Two-mode Dicke model of 10 + 5 qubits with a direct dipole coupling

Qubits with Pauli matrices X, Y, Z form groups of N = 10 and 5, and Σₛ sums over group s. They couple to two untruncated modes through q = a + a†, q′ = b + b† and yₛ = ΣₛXᵢ/√Nₛ. In units of a's quantum,
H = a†a + 4b†b + 0.5Σ₁Zᵢ + Σ₂Zᵢ + 0.5qy₁ + 0.5qy₂ − 0.2q′y₁ + 0.4q′y₂ + 0.5y₁y₂.
Enclose the ground energy E over all spin sectors, and ⟨q²⟩.

Bounds are rounded outwards (lower ones down, upper ones up), and product states' energies are rounded up. Gaps come from the printed numbers.

With |A|² = A†A, a†a = |a − a†|²/4 + q²/4 − 1/2, so the commuting coordinates x = (q, q′, y₁, y₂) have the potential xᵀKx/4, with K = [1, 0, 1, 1; 0, 4, −0.4, 0.8; 1, −0.4, 0, 1; 1, 0.8, 1, 0]. The qubits' splittings are Δ = 1, 2. If each group were an oscillator (Holstein–Primakoff), the squared frequencies would be the eigenvalues of diag(1, 4, 1, 2)(K + diag(0, 0, 1, 2)), so z⁴ − 22z³ + 94.24z² − 45.44z − 1.28 = 0 and z ≈ −0.0267, 0.583, 5.01, 16.4. A negative root means that ⟨X⟩ = 0 is unstable at large N, so there is no estimate. A product state with ⟨X⟩ = 0.298, −0.04, and each mode in its best Gaussian state, gives E ≤ −10.005. Ritz's method on 19800 permutation-symmetric states about ⟨X⟩ = 0 gives E ≤ −10.376, a gain of C ≈ 0.371.

From below, subtract |A|²/4 for one operator A on each mode and each qubit, as if the ground state were a Gaussian in x.
For a: A = (a − a†) + 0.744q − 0.009q′ + 0.552y₁ + 0.33y₂. Its commutator leaves (0.744 − 1)/2 = −0.128.
For b: A = 2(b − b†) − 0.017q + 1.988q′ − 0.21y₁ + 0.286y₂. Its commutator leaves (3.976 − 4)/2 = −0.012.
For a qubit of group 1: A = −icY + 1.071(X − y₁/√10) + (0.494q − 0.094q′ + 0.753y₁ + 0.313y₂)/√10. Its own X has the weight 1.071 + (0.753 − 1.071)/10 = 1.0392, so c = 1/1.0392 ≈ 0.96228 makes the commutator supply 0.5Z. In the sum over the group, Σ(X − y/√N)² = N − y² and its cross terms cancel, so the group costs 10(c² + 1.071²)/4 ≤ 5.183.
For a qubit of group 2: A = −icY + 1.455(X − y₂/√5) + (0.448q + 0.195q′ + 0.475y₁ + 1.351y₂)/√5. Its own X has the weight 1.455 + (1.351 − 1.455)/5 = 1.4342, so c = 2/1.4342 ≈ 1.3945, and the cost is 5(c² + 1.455²)/4 ≤ 5.078.
Let W's rows be the linear forms in x that end each A. What is left of K is
K + diag(0, 0, 1.071², 1.455²) − WᵀW = [0.001435, −0.000432, 0.00096, −0.000528; −0.000432, 0.000914, 0.000605, 0.000379; 0.00096, 0.000605, 0.005603, 0.000486; −0.000528, 0.000379, 0.000486, 0.003159].
That is positive semidefinite, with the nonzero pivots 0.0014, 7.8e-4, 0.0039, 0.0028, so E ≥ −0.128 − 0.012 − 5.183 − 5.078 = −10.401.

With more digits, and with parts of W left out:
restriction | lower bound | gap/C | time
no x in the modes' A (adiabatic) | −12.598 | 6.0 | 20 ms
W diagonal | −11.795 | 3.8 | 20 ms
no q or q′ in the qubits' A | −10.709 | 0.90 | 20 ms
no y in the modes' A | −10.774 | 1.1 | 20 ms
no restriction | −10.395 | 0.051 | 20 ms

Re-optimized squares give H + 0.05q² ≥ −10.291 and H − 0.01q² ≥ −10.424. Subtracting E ≤ −10.376 and dividing shows 1.7 ≤ ⟨q²⟩ ≤ 4.8 in the ground state, where a's vacuum has 1.

With one thing changed, and C taken afresh in each row:
change | product state's ⟨X⟩ | its energy | oscillator estimate | E | gap/C
mode–qubit couplings × 0.25 | 0, 0 | −10.0000 | −10.1143 | [−10.1097, −10.1080] | 0.016
× 0.5 | 0, 0 | −10.0000 | −10.1571 | [−10.1503, −10.1479] | 0.016
× 0.75 | 0, 0 | −10.0000 | −10.2427 | [−10.2289, −10.2245] | 0.020
× 1.5 | 0.945, 0.881 | −14.906 | unstable | [−15.147, −14.962] | 3.3
× 2 | 0.986, 0.972 | −26.680 | unstable | [−26.816, −26.693] | 9.5
each N × 4 | 0.298, −0.04 | −40.021 | unstable | [−40.455, −40.431] | 0.059
each N × 20 | 0.298, −0.04 | −200.108 | unstable | [−200.566, −200.498] | 0.17